Partition function of an Ising spin glass on a 3×5 torus

Spins σ = ±1 on sites a to o have H = −ΣJσσ′ over 30 bonds.
J = 1: ae, ak, cm, de, ej, eo, fj, gh, in, jo, ko, mn, no
J = −1: ab, af, bc, bg, bl, cd, ch, di, dn, fg, fk, gl, hi, hm, ij, kl, lm
Bound ln Z at kT = 2.

Bounds are rounded outwards (lower ones down, upper ones up), and the gaps between them come from the printed numbers.

As a trial state, keep only the tree af, ak, bg, ch, de, di, ej, eo, fg, hi, hm, in, kl, ko. Correlations multiply along it, with t = tanh(1/2) = 0.4621, so the other bonds' J⟨σσ⟩ are: ab via fg, t³; ae via ko, t³; bc via gfakoedih, −t¹⁰; bl via gfak, −t⁵; cd via hi, t³; cm via h, t²; dn via i, t²; fj via akoe, −t⁵; fk via a, t²; gh via fakoedi, t⁸; gl via fak, t⁴; ij via de, t³; jo via e, t²; lm via koedih, −t⁷; mn via hi, t³; no via ide, −t⁴. Gibbs–Bogoliubov adds (4t² + 5t³ − 2t⁵ − t⁷ + t⁸ − t¹⁰)/T to 15 ln 2 + 14 ln cosh(1/2), so ln Z ≥ 12.730. Retuning the tree's correlations gives 13.351, with di moving most, to −0.86.

If a random tree contains each bond with probability ρ, then H is the mean of tree models with couplings J/ρ, and convexity bounds ln Z from above. With the three trees
af, bg, ch, cm, de, ej, fg, fj, ij, in, jo, kl, ko, mn
ab, ae, ak, bl, cd, ch, de, dn, eo, fk, gl, hi, hm, jo
ak, bc, bg, di, dn, ej, fg, fj, gh, gl, hi, kl, lm, no
equally likely, ln Z ≤ 15 ln 2 + 6 ln cosh(3/2) + 8 ln cosh(3/4) ≤ 17.596. Over all 10,609,215 spanning trees, ρ is the effective resistance: 38/87 on af, ak, bg, bl, ch, cm, di, dn, ej, eo, fk, gl, hm, in, jo; 72/145 on ab, ae, bc, cd, de, fg, fj, gh, hi, ij, kl, ko, lm, mn, no. That gives 17.259.

Any n sites can hold Σρ ≤ n − 1, and within that limit the best ρ evens out |J|/ρ. The densest part is the whole graph, with Σ|J| = 30 for 14 tree bonds. So ln Z ≤ 15 ln 2 + 14 ln cosh(15/14) ≤ 17.247, whatever the signs.

Splitting Z by the relative signs of some spins merges them into one, which feels the sum of their fields. Each line bounds one branch's ln Z with its own best ρ, after any constant ΣJσσ′/T among the merged spins.
a = j: field −b + 2e − i + k + o; 14 ln 2 + 12 ln cosh(13/12) + ln cosh(1) ≤ 16.1216
a = −j: field −b − 2f + i + k − o; 14 ln 2 + 12 ln cosh(13/12) + ln cosh(1) ≤ 16.1216
a = j = l: field −2b + 2e − g − i − m + o; 13 ln 2 + 10 ln cosh(23/20) + 2 ln cosh(3/4) ≤ 15.0515
a = j = −l: field 2e + g − i + 2k + m + o; 13 ln 2 + 3 ln cosh(7/6) + 6 ln cosh(13/12) + 3 ln cosh(1) ≤ 15.0024
a = −j = l: field −2b − 2f − g + i − m − o; 13 ln 2 + 3 ln cosh(7/6) + 6 ln cosh(13/12) + 3 ln cosh(1) ≤ 15.0024
a = −j = −l: field −2f + g + i + 2k + m − o; 13 ln 2 + 2 ln cosh(5/4) + 8 ln cosh(17/16) + 2 ln cosh(1) ≤ 15.0074
a = j = l = h: field −2b − c + 2e − 2i − 2m + o; 12 ln 2 + 8 ln cosh(5/4) + 3 ln cosh(2/3) ≤ 14.0262
a = j = l = −h: field −2b + c + 2e − 2g + o; 12 ln 2 + 2 ln cosh(5/4) + 7 ln cosh(1) + 2 ln cosh(3/4) ≤ 13.1423
a = j = −l = h: field −c + 2e + 2g − 2i + 2k + o; 12 ln 2 + 6 ln cosh(7/6) + 5 ln cosh(1) ≤ 13.8832
a = j = −l = −h: field c + 2e + 2k + 2m + o; 12 ln 2 + 3 ln cosh(7/6) + 4 ln cosh(9/8) + ln cosh(1) + 3 ln cosh(2/3) ≤ 13.2005
a = −j = l = h: field −2b − c − 2f − 2m − o; 12 ln 2 + 3 ln cosh(7/6) + 2 ln cosh(1) + 6 ln cosh(11/12) ≤ 13.1146
a = −j = l = −h: field −2b + c − 2f − 2g + 2i − o; 12 ln 2 + 3 ln cosh(4/3) + 8 ln cosh(1) ≤ 13.9101
a = −j = −l = h: field −c − 2f + 2g + 2k − o; 12 ln 2 + 3 ln cosh(4/3) + ln cosh(1) + 7 ln cosh(6/7) ≤ 13.1808
a = −j = −l = −h: field c − 2f + 2i + 2k + 2m − o; 12 ln 2 + 2 ln cosh(5/4) + 6 ln cosh(7/6) + ln cosh(1) + 2 ln cosh(3/4) ≤ 13.9361
The table sums Z over these branches and those of further splits, giving each its own retuned tree for the lower bound. The spins are picked greedily for the upper bound, in an untimed search. Gaps are relative to ln Z − 15 ln 2, which by enumeration is 3.777.
spins merged | ln Z ≥ | ln Z ≤ | gap | time
aj | 13.274 | 16.815 | 94% | 0.2 s
ajl | 13.581 | 16.403 | 75% | 0.2 s
ajlh | 13.833 | 15.704 | 50% | 0.5 s
ajlhb | 13.920 | 15.296 | 36% | 0.9 s
ajlhbn | 13.991 | 14.949 | 25% | 1 s
ajlhbnd | 14.039 | 14.645 | 16% | 2 s
ajlhbndo | 14.091 | 14.454 | 9.6% | 4 s

Of five rings of 3 bonds, bgl is frustrated; of 15 rings of 4 bonds, ablk, aejf, bchg, bcml, deon, fjok, ghml and ijon are frustrated. Enumeration gives the levels −20 (×14), −16 (×170), −12 (×926), −8 (×3310), … and ln Z = 14.174. Bethe's choice ρ = 1 gives 14.001, which the bounds already show to be too low. At other temperatures, without branching, ln Z is bounded as follows.
T | tree ≥ | exact | reweighted ≤
8 | 10.51 | 10.64 | 10.90
4 | 10.94 | 11.36 | 12.32
1 | 22.08 | 22.86 | 30.89
1/2 | 41.59 | 42.64 | 60.70